Handy–Bessis bounds for a linear rotor in the potential 30 cos θ + cos²θ, with M = 3

A linear rigid rotor at an angle θ to a field has H = J² + V, with V = 30 cos θ + cos²θ, in units of its rotational constant. Its angular momentum about the field is M = 3, and J is not truncated. Bound the lowest level of this sector, E₀.

Bounds, including derived ones, are rounded outwards (lower ones down, upper ones up). Widths and widening factors come from the printed numbers, and keep two significant digits.

Let z = cos θ, with a prime for d/dz. The lowest state has no node, so μₜ = ∫zᵗ Gψ dz, with G = (1 − z²)^(3/2), are the moments of a positive measure. For a test function Gh, (H − E)Gh = GR with
  R = (z² − 1)h″ + 8zh′ + (z² + 30z + 12 − E)h.
At E = E₀, ∫GRψ dz = 0. Taking h = zᵗ gives
  μₜ₊₂ + 30μₜ₊₁ + [(t + 3)(t + 4) − E]μₜ − t(t − 1)μₜ₋₂ = 0
With μ₀ = 1, in terms of E and μ₁,
  μ₂ = −12 + E − 30μ₁
  μ₃ = 360 − 30E + 880μ₁ + Eμ₁
  μ₄ = −10438 + 858E + E² − 25500μ₁ − 60Eμ₁
  μ₅ = 298020 − 24120E − 60E² + 728046μ₁ + 2638Eμ₁ + E²μ₁
  μ₆ = −8356216 + 665126E + 2602E² + E³ − 20413740μ₁ − 101280Eμ₁ − 90E²μ₁

Their Hankel matrix must be positive, also when weighted by 1 − z². For instance,
  μ₂ − μ₁² = −12 + E − 30μ₁ − μ₁² ≥ 0
  μ₂μ₄ − μ₃² = −4344 + 866E − 54E² + E³ − 14460μ₁ + 1560Eμ₁ − 30E²μ₁ − 9400μ₁² + 40Eμ₁² − E²μ₁² ≥ 0
Where that fails, some h has R > 0, which the integral above forbids at E₀. At E = 2.5,
  h = z⁴ − 0.5z³ + z² − 0.57z + 0.23
  h′ = 4z³ − 1.5z² + 2z − 0.57
  h″ = 12z² − 3z + 2
  R = z⁶ + 29.5z⁵ + 39.5z⁴ + 9.68z³ − 1.37z² − 0.075z + 0.185
R is positive for −1 < z < 1, with minimum 0.067 at z ≈ −0.334. As h > 0 too, the local energy E + R/h exceeds E, and E₀ > 2.5 (Barta).
At E = 3.028,
  h = z⁶ − 2z⁵ + 4.6z⁴ − 7.9z³ + 9.13z² − 6.38z + 2.037
  h′ = 6z⁵ − 10z⁴ + 18.4z³ − 23.7z² + 18.26z − 6.38
  h″ = 30z⁴ − 40z³ + 55.2z² − 47.4z + 18.26
  R = z⁸ + 28z⁷ + 31.572z⁶ − 7.844z⁵ − 14.1988z⁴ − 0.3588z³ + 1.69136z² + 0.22864z + 0.015964
R is positive for −1 < z < 1, with minimum 0.0055 at z ≈ −0.499. Also h > 0, so E₀ > 3.028.
At E = 10,
  h = −z² + 2z − 0.5
  h′ = −2z + 2
  h″ = −2
  R = −z⁴ − 28z³ + 39.5z² + 5z + 1
R is positive for −1 < z < 1, with minimum 0.85 at z ≈ −0.0595. Here h changes sign at z ≈ 0.293. Kept only where h < 0, so that hR < 0, the test function is a trial state of energy below E, so E₀ < 10.
At E = 3.4,
  h = −z⁴ + 2z³ − 1.7z² + 1.4z − 0.38
  h′ = −4z³ + 6z² − 3.4z + 1.4
  h″ = −12z² + 12z − 3.4
  R = −z⁶ − 28z⁵ + 5.7z⁴ + 27.6z³ + 8.4z² − 0.16z + 0.132
R is positive for −1 < z < 1, with minimum 0.066 at z ≈ −0.530. Here h changes sign at z ≈ 0.386, so E₀ < 3.4.
The table has the best bounds found as more moments are used, each with an exactly checked h. Diagonalization guides the search for E. The interval's width is relative to the first excitation energy in this sector, E₁ − E₀ ≈ 13.5.

moments up to | matrix size | E₀ | width | seconds
z² | 2 | [−17.1, 43.3] | 4.5 | 0.03
z⁴ | 3 | [−2.4, 7.8] | 0.76 | 0.03
z⁶ | 4 | [2.68, 3.30] | 0.046 | 0.04
z⁸ | 5 | [3.030, 3.043] | 9.6×10⁻⁴ | 0.05
z¹⁰ | 6 | [3.036863, 3.036961] | 7.3×10⁻⁶ | 0.05
z¹² | 7 | [3.0369116, 3.0369121] | 3.7×10⁻⁸ | 0.06

With moments up to z⁶: leaving out the matrix weighted by 1 − z² widens the interval to [−120.1, 3.8], by a factor of 200.

E₀ is concave in the coefficient of z in V, with slope ⟨z⟩. The same method gives E₀ ≥ 4.013077 at 28 and E₀ ≥ 2.030444 at 32. The chords to E₀ ≤ 3.0369121 at 30 put ⟨z⟩ in [−0.504, −0.488], and diagonalization gives −0.496.

Perturbation theory about the free rotor multiplies its lowest state by 1 + h₁ + h₂ + …, with
  h₁ = (−135z − 2z²)/36
  h₂ = (5346z + 400982z² + 11583z³ + 81z⁴)/64152
Its partial sums, of the terms as rounded, compare with the best bounds on E₀ as follows.

order | energy term | sum | (sum − nearer bound)/(E₁ − E₀)
0 and 1 | 109/9 ≈ 12.11 | 12.11 | 0.67
2 | ≈ −12.50 | −0.39 | −0.25
3 | ≈ 0.48 | 0.09 | −0.22
4 | ≈ 6.89 | 6.98 | 0.29
5 | ≈ −0.91 | 6.07 | 0.22
6 | ≈ −9.74 | −3.67 | −0.50

Let E* be the lowest level for M = 4. With test functions (1 − z²)² h,
  R = (z² − 1)h″ + 10zh′ + (z² + 30z + 20 − E)h
  μₜ₊₂ + 30μₜ₊₁ + [(t + 4)(t + 5) − E]μₜ − t(t − 1)μₜ₋₂ = 0
  μ₂ = −20 + E − 30μ₁
  μ₃ = 600 − 30E + 870μ₁ + Eμ₁
  μ₄ = −17158 + 838E + E² − 24840μ₁ − 60Eμ₁
At E = 13,
  h = z⁴ − z³ + 1.4z² − 1.1z + 0.43
  h′ = 4z³ − 3z² + 2.8z − 1.1
  h″ = 12z² − 6z + 2.8
  R = z⁶ + 29z⁵ + 30.4z⁴ − 2.1z³ − 3.97z² + 0.2z + 0.21
R is positive for −1 < z < 1, with minimum 0.025 at z ≈ −0.292. Also h > 0, so E* > 13.
At E = 13.54,
  h = −z⁴ + 2.5z³ − 3z² + 2.5z − 0.9
  h′ = −4z³ + 7.5z² − 6z + 2.5
  h″ = −12z² + 15z − 6
  R = −z⁶ − 27.5z⁵ + 13.54z⁴ + 18.65z³ + 0.72z² − 0.85z + 0.186
R is positive for −1 < z < 1, with minimum 0.063 at z ≈ −0.428. Here h changes sign at z ≈ 0.704, so E* < 13.54.
Moments up to z¹² put E* in [13.3226772, 13.3226774], and E* − E₀ in [10.2857651, 10.2857658].